Stability against breakup of charges (−1, −2, +5, −2) of masses (10, 5, 2, 1) in a plane

Four point charges move in a continuous plane, with H = Σ pᵢ²/2mᵢ + Σᵢ<ⱼ qᵢqⱼ/rᵢⱼ and ħ = 1. Particles 1 to 4 have charges −1, −2, +5, −2 and masses 10, 5, 2, 1. E is the bottom of the spectrum, at zero total momentum. Labels such as 13 name groups of particles. Is there a bound state, and by how much?

All bounds are rounded outwards (lower ones down, upper ones up). Percentages come from the printed numbers and, except the first trial function's, are rounded down.

By the HVZ theorem the continuum starts at the lowest breakup into two fragments. A trial energy proves binding only against lower bounds on those. A fragment with no attraction counts as 0, and a pair with attraction −g/r and ν = 1/mᵢ + 1/mⱼ has −2g²/ν. Triples are bounded below by a verified local energy (Barta) or by their pairs. Upper bounds come from Gaussians or from their own breakups. Rounded outwards:
13: g = 5, ν = 0.6, energy [−83.34, −83.33]
23: g = 10, ν = 0.7, energy [−285.72, −285.71]
34: g = 10, ν = 1.5, energy [−133.34, −133.33]
123: [−348.00, −346.65], at least 21% below its pair 23
134: [−191.16, −190.22], at least 42% below its pair 34
234: [−353.15, −351.79], at least 23% below its pair 23

The breakups are:
fragments | their charges | energy
234 + 1 | +1, −1 | [−353.15, −351.79]
123 + 4 | +2, −2 | [−348.00, −346.65]
14 + 23 | −3, +3 | [−285.72, −285.71]
134 + 2 | +2, −2 | [−191.16, −190.22]
12 + 34 | −3, +3 | [−133.34, −133.33]
13 + 24 | +4, −4 | [−83.34, −83.33]
124 + 3 | −5, +5 | 0
The lowest is 234 + 1. If the lowest breakup has oppositely charged fragments, their 1/r tail binds them. Here every breakup is of that type. So the system is bound whatever a trial function gives.

A first trial function is exp(−Σ aᵢⱼrᵢⱼ²), with a₁₃ = 36, a₂₃ = 310, a₃₄ = 20 and the rest zero. Its kinetic energy is Σaν ≈ (36 × 0.6 + 310 × 0.7 + 20 × 1.5) ≈ 269. Each ⟨1/r⟩ is √(2π/Ω), where Ω is the pair's resistance in a network of conductances aᵢⱼ: Ω₁₂ = 0.03100, Ω₁₃ = 0.02778, Ω₁₄ = 0.07778, Ω₂₃ = 0.003226, Ω₂₄ = 0.05323, Ω₃₄ = 0.05000. The potential energy is 2 × 14.24 − 5 × 15.04 + 2 × 8.988 − 10 × 44.13 + 4 × 10.86 − 10 × 11.21 ≈ −539. The total, about −270, is 24% short of −353.15.

Sums of such Gaussians, with every aᵢⱼ locally optimized as a random search adds terms, under a growing cap on their widths, give in ball arithmetic the upper bounds U. Margins are relative, and rounded down.
Gaussians | U | margin below −353.15 | below −351.79 (no proof) | seconds
1 | −293 | −17.1% | −16.8% | 0.02
3 | −350 | −0.892% | −0.509% | 0.08
8 | −376 | 6.47% | 6.88% | 0.3
20 | −382.65 | 8.35% | 8.77% | 1.0
60 | −384.44 | 8.86% | 9.28% | 2.9
200 | −384.61 | 8.90% | 9.32% | 11

U first passes −353.15 with eight Gaussians. The system is bound, by at least 31.4. A separate splitting of H into triples gives E ≥ −396.0, so the binding energy is at most 44.3.

In the last trial state (⟨1/r⟩ is rounded so as to raise the energy, and ⟨r⟩ is uncertified):
pairs | qᵢqⱼ | ⟨1/r⟩ | ⟨r⟩ | ⟨r⟩ of the pair alone
12 | +2 | 27.562 | 0.0605 | –
13 | −5 | 33.439 | 0.0585 | 0.0600
14 | +2 | 13.305 | 0.129 | –
23 | −10 | 56.519 | 0.0354 | 0.0350
24 | +4 | 15.078 | 0.120 | –
34 | −10 | 17.888 | 0.117 | 0.0750